Diffusion coefficient of a lattice gas whose particles have two internal states

Each site of an infinite chain is empty (0) or holds one particle, in state X or Y. Strings of adjacent sites change at these rates:
X0 ⇌ 0X: 2 both ways
Y0 ⇌ 0Y: 1 both ways
X ⇌ Y: 1/2 both ways
In equilibrium the sites are independent, and 0, X, Y have probabilities 1/3, 1/3, 1/3. Particles are conserved, so there is no gap: if nothing else is conserved, hydrodynamics predicts that a wave of small wave number k relaxes at the rate Dk². Bound the Green–Kubo coefficient D.

Bounds are rounded outwards (lower ones down, upper ones up). Percentages come from the printed bounds, and the one after “at least” is rounded down.

The density is 2/3, and the particle number's variance per site is χ = 2/9. By the Varadhan–Spohn formula, Dχ is the infimum of ΣPc(d + δG)². The sum is over the forward moves, of probability P, rate c and particle displacement d, and δG is the change in any weighted count G of local patterns. G = 0 gives Dχ ≤ (1/9)(2) + (1/9) = 1/3, so D ≤ 3/2.

Upper bounds. Let N count a pattern, with * for any site. Scaling one count optimally removes b²/A, where b = ΣPc·d·δG and A = ΣPc·δG². For G = N(XY) − N(YX), the flux Pc splits by (d, δG), apart from (0, 0), as (0, −1): 1/27, (0, 1): 1/27, (1, −2): 1/81, (1, −1): 4/81, (1, 0): 4/27, (1, 1): 8/81, (1, 2): 2/81. The distinct gains from a pattern of up to 3 sites that contains no 0, alone or less its mirror image:
G | b | A | D ≤
N(XY) | 1/27 | 5/27 | 1.467
N(XXY) | 1/81 | 37/486 | 1.491
N(XY) − N(YX) | 2/27 | 10/27 | 1.434
N(XXY) − N(YXX) | 2/81 | 31/243 | 1.479
Together, N(XY) − N(YX) and N(X*Y) − N(Y*X) have A = [[10,−4], [−4,10]]/27 and b = (2/27, 0). The weights −A⁻¹b = (−5/21, −2/21) remove b·A⁻¹b, and give D ≤ 1.421.

Lower bounds. Take other reversible rates a, of either sign, on the same moves, such that forward minus backward rates in a window equal h(window less its last site) − h(window less its first). Then ΣPa·δG = 0 for every G, and Cauchy–Schwarz gives Dχ ≥ (ΣPad)²/Σ(Pa²/c).
With each rule padded to 2 sites (an odd extra site goes on the right), take a = 1 for X0→0X, 1 for Y0→0Y, and otherwise 0. Then h = [X] + [Y], where brackets test a pattern. So Dχ ≥ (2/9)²/(1/6), and D ≥ 4/3.
With each rule padded to 3 sites (an odd extra site goes on the right), take a = 9 for X00→0X0, 9 for X0X→0XX, 9 for X0Y→0XY, 7 for Y00→0Y0, 7 for Y0X→0YX, 7 for Y0Y→0YY, 1 for 0XX→0YX, 1 for 0XY→0YY, −1 for XX0→XY0, −1 for YX0→YY0, and otherwise 0. Then h = 9[X*] − [XX] − [XY] + 7[Y*] + [YX] + [YY]. So Dχ ≥ (16/9)²/(553/54), and D ≥ 768/553.

Optimizing over all patterns, or all such rates, within a window:
sites | independent choices of a | D ≥ | D ≤ | seconds
2 | 1 | 1.333 | 1.434 | <0.01
3 | 3 | 1.3888 | 1.4196 | 0.01
4 | 10 | 1.396 | 1.4161 | 0.1
5 | 28 | 1.4081 | 1.4153 | 0.7
6 | 87 | 1.4106 | – | 0.8

So 1.4106 ≤ D ≤ 1.4153, a width of 0.33% of the upper bound. The uncorrelated estimate G = 0 is too high by at least 5.9%. With the same rates at other densities (a on 5 sites, G on 4):
density | bound from G = 0 | D ≥ | D ≤
2/11 | 1.500 | 1.459 | 1.468
2/5 | 1.500 | 1.430 | 1.440
6/7 | 1.500 | 1.397 | 1.404
18/19 | 1.500 | 1.393 | 1.399